A spin-1 Coulomb problem with Rashba coupling

In effective atomic units, H = ½p² + (S_xp_y − S_yp_x) − 1/r, with spin-1 matrices S. Enclose E, the lowest level with J_z = L_z + S_z = 1, in the 2D continuum.

Bounds are rounded outwards (lower ones down, upper ones up), and each ε up to which W ≥ 0 is proved is rounded down. Gaps and percentages come from the printed numbers.

Without the attraction, H₀ has the lowest band ½p² − √(p_y² + p_x²). Its minimum is at |p| = 1, where the energy is E₀ = −1²/2 = −0.5.

Absorbing the coupling into a matrix gauge field costs at most (1 + 1)/2, so the diamagnetic inequality gives E ≥ −2 − 1 = −3. Giving 0.33p² to the attraction puts its lowest level in this sector, n = 1/2, at −2/0.66. Then the band of H₀ − 0.33p² starts at −1²/0.68 = −25/17. Together, E ≥ −4.501. From above, the trial function e^(−λr) with n, m, spin = 1/2, 0, +1 has ⟨H⟩ = 0.5λ² − 2λ, and λ = 2 gives E ≤ −2.

To prove E ≥ ε, show that H − ε has no negative eigenvalue. For a share t of the kinetic energy, write H − ε = [t(p² + λ²)/2 − 1/r] + W. The bracket is diagonal in the Sturmians, which are Coulomb functions with the common exponent λ and ⟨1/r⟩ = 1. Its entries are tλn − 1, with n = radial nodes + |m| + ½, so only the first few are negative. If W ≥ 0, then W ≥ WP(PWP)⁻¹PW for any projector P (Aronszajn), and with P on a few Sturmians that leaves a finite matrix. For one function φ, with w = ⟨s, Wφ⟩ on each Sturmian s, the determinant changes sign, so that one negative eigenvalue is lifted, if ⟨φ, Wφ⟩ + Σw²/(tλn − 1) < 0. Sturmians left out of a table have w = 0.

Take t = 0.6, λ = 2.2 and ε = −2.75. Then the band of H₀ − 0.3p² starts at −1²/0.8 = −1.25. That is at least ε + tλ²/2 = −1.298, so W ≥ 0. For the single Sturmian φ with n, m, spin = 1/2, 0, +1,
  Wφ = [0.44/r + 0.33 + (S_xp_y − S_yp_x)]φ.
The table has each operator's element between s and φ at λ = 1. By scaling, w is their sum with the weights 0.33/2.2 = 0.15 and 1, plus 0.44 for s = φ.
s (n, m, spin) | overlap | S_xp_y − S_yp_x | w | tλn − 1 | w²/(tλn − 1)
1/2, 0, +1 | 1/2 | 0 | 0.5150 | −0.34 | −0.7801
3/2, 0, +1 | −1/2 | 0 | −0.07500 | 0.98 | 0.005740
3/2, 1, 0 | 0 | 1/2 | 0.5000 | 0.98 | 0.2551
The last column and ⟨φ, Wφ⟩ = 0.5150 add up to −0.0043 < 0. That lifts the bracket's only negative entry, so E ≥ −2.75.

A mixture φ = Σ c·s does better, at t = 0.49, λ = 2.5 and ε = −2.57. Then the band of H₀ − 0.245p² starts at −1²/1.02 = −50/51. That covers ε + tλ²/2 = −1.03875. With ⟨X⟩ for ⟨s, Xφ⟩ at λ = 2.5,
  w = ⟨s, Wφ⟩ = 1.275·n·c − 0.555⟨1⟩ + ⟨S_xp_y − S_yp_x⟩.
s (n, m, spin) | c | ⟨1⟩ | ⟨S_xp_y − S_yp_x⟩ | w | tλn − 1 | w²/(tλn − 1)
1/2, 0, +1 | 20 | 4.200 | −1.500 | 8.919 | −0.3875 | −205.3
3/2, 0, +1 | −1 | −4.600 | 0 | 0.6405 | 0.8375 | 0.49
3/2, 1, 0 | −3 | −1.800 | 10.00 | 5.262 | 0.8375 | 33.06
5/2, 0, +1 | 0 | 0.4000 | 1.500 | 1.278 | 2.0625 | 0.79
5/2, 1, 0 | 0 | 1.039 | −0.8660 | −1.443 | 2.0625 | 1.0
5/2, 2, −1 | 0 | 0 | −3.674 | −3.674 | 2.0625 | 6.545
Here Σ cw = 162.0 and the last column sums to −163.4. Their total is negative, so E ≥ −2.57.

Now P takes all Sturmians with n ≤ N. The upper bound is Rayleigh–Ritz's in the same shells, with its own λ, and both are checked in interval arithmetic.
N | functions | λ | t | lower | upper | gap/binding | seconds, given λ
1/2 | 1 | 2.3 | 0.58 | −2.73 | −2.00 | 0.36 | 0.007
3/2 | 3 | 2.3 | 0.546 | −2.550 | −2.453 | 0.048 | 0.009
5/2 | 6 | 2.3 | 0.54 | −2.53578 | −2.5319 | 0.0019 | 0.007
9/2 | 12 | 2.3 | 0.543 | −2.5348074 | −2.534790 | 8.6e-6 | 0.01
13/2 | 18 | 2.3 | 0.54 | −2.534803683 | −2.534803613 | 3.4e-8 | 0.008
The binding energy obeys 2.034803613 ≤ E₀ − E ≤ 2.034803683, and relative gaps use its lower end. The earlier lower bounds fall short of the best upper one by 23% (diamagnetic inequality), 96.6% (shared kinetic energy), 11% (one-function projection) and 1.7% (mixture).

Perturbation theory from −2 adds −0.5 (|m| = 1) at second order. Its total, −2.5000, is above the best upper bound by 1.7% of the binding energy.

At N = 5/2 and λ = 2.3, a small t leaves more Sturmians with tλn < 1, and a large t makes W ≥ 0 fail sooner:
t | 1/(tλ) | W ≥ 0 is proved up to ε = | lower
0.05 | 8.70 | −0.659 | none found
0.1 | 4.35 | −0.821 | none found
0.3 | 1.45 | −1.508 | −2.5429
0.54 | 0.805 | −2.516 | −2.53578
0.77 | 0.565 | −4.211 | −4.22

The best Ritz function's moments (uncertified), with the first trial's in brackets, are ⟨1/r⟩ ≈ 3.95 (4.00), ⟨r⟩ ≈ 0.508 (0.500), ⟨S_xp_y − S_yp_x⟩ ≈ −1.12 (0) and ⟨S_z⟩ ≈ 0.806 (1.00). The weights of abs(m) = 0, 1 and 2 are 0.8245, 0.1566 and 0.0189.

Other levels, bounded the same way:
sector | level | lower | upper | level − E ≥ | ≤
J_z = 0 | 1 | −2.8829 | −2.8828 | −0.3481 | −0.3479
J_z = 2 | 1 | −0.9743 | −0.9742 | 1.5605 | 1.5607

Varying a factor on the coupling:
factor | E₀ | binding at least | at most
0.3 | −0.045 | 2.0003 | 2.0004
0.7 | −0.245 | 2.0097 | 2.0098
1 | −0.5 | 2.0348 | 2.0349
1.4 | −0.98 | 2.1022 | 2.1023